Making a bootstrap see the offset charge of two capacitively coupled Josephson junctions

Superconducting islands 1 and 2 and the ground, 0, are joined by the junctions 1–0 and 1–2 (area 0.75). A junction of the default area, 1, has capacitance C and Josephson energy 0.5, in units of e²/2C. A further capacitance 0.5C joins each of 1–0 and 2–0. H = 4(n − g)ᵀc⁻¹(n − g) + V, where c is the capacitance matrix in units of C, nⱼ = −i ∂/∂φⱼ counts Cooper pairs, with no cut-off, the offset charges are g = (0.3, 0.75), and
  V = −0.5 cos φ₁ − 0.375 cos(φ₁ − φ₂).
Bound the ground energy E₀.

Bounds, including those on the charging energy, ε and the shift, are rounded outwards (lower ones down, upper ones up). Gaps and percentages come from the printed numbers.

Here c = [2.25, −0.75; −0.75, 1.25], so the charging energy at g = 0 is (20n₁² + 24n₁n₂ + 36n₂²)/9. With the offsets it is (400n₁² + 480n₁n₂ + 720n₂² − 600n₁ − 1224n₂ + 549)/180. With uⱼ = exp(iφⱼ), n − g has the same commutators as n, so squares alone can't prove more than the ground energy at g = 0. But charges are integers, which makes each of these products P nonnegative:
  n₁(n₁ − 1), n₂(n₂ − 1), (n₁ + n₂ − 1)(n₁ + n₂ − 2), (n₁ − n₂)(n₁ − n₂ + 1)

Subtracting
  0.4n₁(n₁ − 1) + 1.2n₂(n₂ − 1)
leaves the charging energy (328n₁² + 480n₁n₂ + 504n₂² − 528n₁ − 1008n₂ + 549)/180, which is at least 0.235 for all real n. Its offset can only raise the energy, so E₀ ≥ 0.235 + min ε, where ε is the local energy of any exp F under (82n₁² + 120n₁n₂ + 126n₂²)/45 + V. Take
  F = 0.22 cos φ₁ + 0.17 cos(φ₁ − φ₂)
  ∂₁F = −0.22 sin φ₁ − 0.17 sin(φ₁ − φ₂)
  ∂₂F = 0.17 sin(φ₁ − φ₂)
  ε = (−16280 − 22300 cos φ₁ − 4114 cos φ₂ + 9922 cos 2φ₁ − 9575 cos(φ₁ − φ₂) + 4114 cos(2φ₁ − φ₂) + 6358 cos(2φ₁ − 2φ₂))/225000
A sum of squares proves ε ≥ −0.22, so E₀ ≥ 0.015. On the charge states (−1, 1), (−1, 2), (0, 1), (1, 0), (1, 1),
  H = [113/36, 0, −0.25, 0, 0; 0, 1021/180, −0.1875, 0, 0; −0.25, −0.1875, 0.25, −0.1875, −0.25; 0, 0, −0.1875, 349/180, 0; 0, 0, −0.25, 0, 65/36],
and the vector (0.08, 0.03, 1, 0.11, 0.15) gives E₀ ≤ 0.1649.

Level L imposes ⟨O†O⟩ ≥ 0 on products of up to L of V's exponentials, or up to L − 1 and one charge, and ⟨O†PO⟩ ≥ 0 on products of up to L − 1. The duals are checked exactly. The gap is the distance to the best upper bound, relative to the shift E₀(g) − E₀(0) ≈ 0.238.

L | free moments | lower bound without P | with P | gap | seconds
1 | 15 | −0.14 | 0.05 | 0.47 | 0.03
2 | 67 | −0.0755 | 0.1617 | 0.0052 | 0.2
3 | 167 | −0.0748220 | 0.1629177 | 4.2×10⁻⁵ | 2
4 | 315 | −0.07481697 | 0.16292749 | 3.8×10⁻⁷ | 26

A trial state with all |nⱼ| ≤ 15 gives E₀ ≤ 0.16292758. At g = 0, the last bound without P and a similar trial state put E₀(0) in [−0.07481697, −0.07481692], so the shift lies in [0.23774441, 0.23774455]. At level 2 the heaviest term with P is about 1.8 O†PO, with P = n₂(n₂ − 1) and O ≈ 1 − 0.1u₁, rounded to tenths and without any smaller terms.

kept at level 2 (selected cases) | lower bound | part of the full gain
no P | −0.0755 | 0%
only ⟨P⟩ ≥ 0 | 0.1353 | 88.9%
only single islands' P | 0.1616 | 99.96%
only P = n₁(n₁ − 1) | 0.0659 | 59.6%
only P = n₂(n₂ − 1) | 0.1194 | 82.2%
only P = (n₁ + n₂ − 1)(n₁ + n₂ − 2) | −0.0710 | 1.9%
everything | 0.1617 | 100%

The last optimum without P has ⟨n⟩ = g, and its least ⟨P⟩ is ⟨(n₁ − n₂)(n₁ − n₂ + 1)⟩ = −0.20, which no integer charge allows.

As the first offset varies, with the products P shifted to follow it:

g₁ | E₀, from level 2 and a trial state
0 | [0.1654, 0.1666]
0.2 | [0.12366, 0.12455]
0.4 | [0.2367, 0.2385]
0.6 | [0.4422, 0.4435]
0.8 | [0.3482, 0.3503]